An exciton screened by a two-dimensional electron gas in a magnetic field

Static Thomas–Fermi screening with length r₀ = 10 gives v = 1/r − ∫₀^∞ e^(−t) dt/√(r² + 100t²). In excitonic units the relative motion in the continuum plane has H = −½∇² + V, with V = −v + 0.125r² for equal masses and zero pseudomomentum in a field B = 1. Enclose E, the lowest level with angular momentum m = 1.

Bounds are rounded outwards (lower ones down, upper ones up), and coefficients so as to raise the parabola. Gaps and percentages come from the printed numbers.

On radial functions, with measure r dr, H = −½(d²/dr² + (1/r)d/dr) + 0.5/r² + V. Near 0, v ≈ 1/r − 0.1 ln(11.23/r), and far out v ≈ 100/r³ − 90000/r⁵. Since V ≥ −1/r, the Coulomb level with no nodes, n = 3/2, gives E ≥ −1²/(2·1.5²) = −2/9. V is concave in r², so it lies below the parabola −0.5916 + 0.1975r² that touches at r = 1.8. Its frequency is ω = √0.395, so E ≤ −0.5916 + 2ω ≤ 0.6654.

The positive function ψ = r (r + 92)^(2668) exp(−(89/3)r) has
  Hψ/ψ = V − 7921/18 + 1/r + (475165/6)/(r + 92) − 3557778/(r + 92)².
Interval arithmetic shows that this exceeds 0.46 everywhere, so by Barta's theorem E does too.
Some values, each from the unrounded v:
r | r·v | V | parabola | Hψ/ψ
0.05 | 0.973 | −19.5 | −0.591 | 0.939
0.2 | 0.919 | −4.59 | −0.584 | 0.772
0.4 | 0.865 | −2.14 | −0.560 | 0.671
0.8 | 0.783 | −0.898 | −0.465 | 0.555
1 | 0.749 | −0.624 | −0.394 | 0.519
2 | 0.621 | 0.190 | 0.198 | 0.480
4 | 0.462 | 1.88 | 2.57 | 0.975
8 | 0.295 | 7.96 | 12.0 | 4.20

Temple's E ≥ ⟨H⟩ − variance/(ρ − ⟨H⟩) needs a floor ρ under all but one level of m = 1. Counting nodes in a staircase below V gives ρ = 1.57. The trial φ = r (1 + (14/15)r)exp(−1.6r) has Hφ = r (1.52 − (448/375)r)exp(−1.6r) + (V + 1/r)φ, so ⟨H⟩ ≈ 0.72386 − 0.57923 + 0.39147 = 0.53610, the first term being kinetic, with variance 0.0524. Subtracting 0.0524/1.03 gives E ≥ 0.485.

Lehmann's and Ritz's bounds from r (1 + (α − 2/3)r)exp(−αr), with a geometric sequence of α chosen afresh in each row. The moments (uncertified) are Ritz's, and the variance is that of the mixture with the highest Temple bound. Gaps are relative to the last ⟨v⟩.
functions | first α | ratio | ⟨r⟩ | ⟨v⟩ | variance | lower | upper | gap/⟨v⟩ | seconds, given the α
1 | 1.6 | – | 1.61 | 0.579 | 0.052 | 0.485 | 0.537 | 0.094 | 0.01
2 | 2 | 1.2 | 1.57 | 0.561 | 0.018 | 0.506 | 0.520 | 0.025 | 0.01
3 | 1.4 | 1.2 | 1.59 | 0.556 | 0.0059 | 0.5121 | 0.5165 | 0.0079 | 0.02
5 | 1 | 1.3 | 1.58 | 0.556 | 0.0027 | 0.5143 | 0.5155 | 0.0022 | 0.02
8 | 2 | 1.2 | 1.58 | 0.556 | 9.8e-5 | 0.515141 | 0.515182 | 7.4e-5 | 0.04
12 | 1 | 1.2 | 1.58 | 0.556 | 2.2e-6 | 0.5151750 | 0.5151768 | 3.2e-6 | 0.03
17 | 0.9 | 1.2 | 1.58 | 0.556 | 7.9e-8 | 0.515176533 | 0.515176607 | 1.3e-7 | 0.06

So 0.515176533 ≤ E ≤ 0.515176607. Half of the variance comes from r < 1.8 with one function, and from r < 5.0 with 17. Relative to ⟨v⟩, the earlier lower bounds fall short of the best upper one by 133% (Coulomb) and 9.9% (Barta).

Some low levels:
m, level | parabola | lower | upper
0, 1 | −0.13 | −1.61089 | −1.61087
1, 1 | 0.6654 | 0.51517 | 0.51518
0, 2 | 1.2554 | 0.70366 | 0.70368
2, 1 | 1.2554 | 1.19377 | 1.19380
1, 2 | 1.804 | 1.60668 | 1.60682
0, 3 | 2.335 | 1.85931 | 1.85996
So 2p lies at least 0.188 below 2s.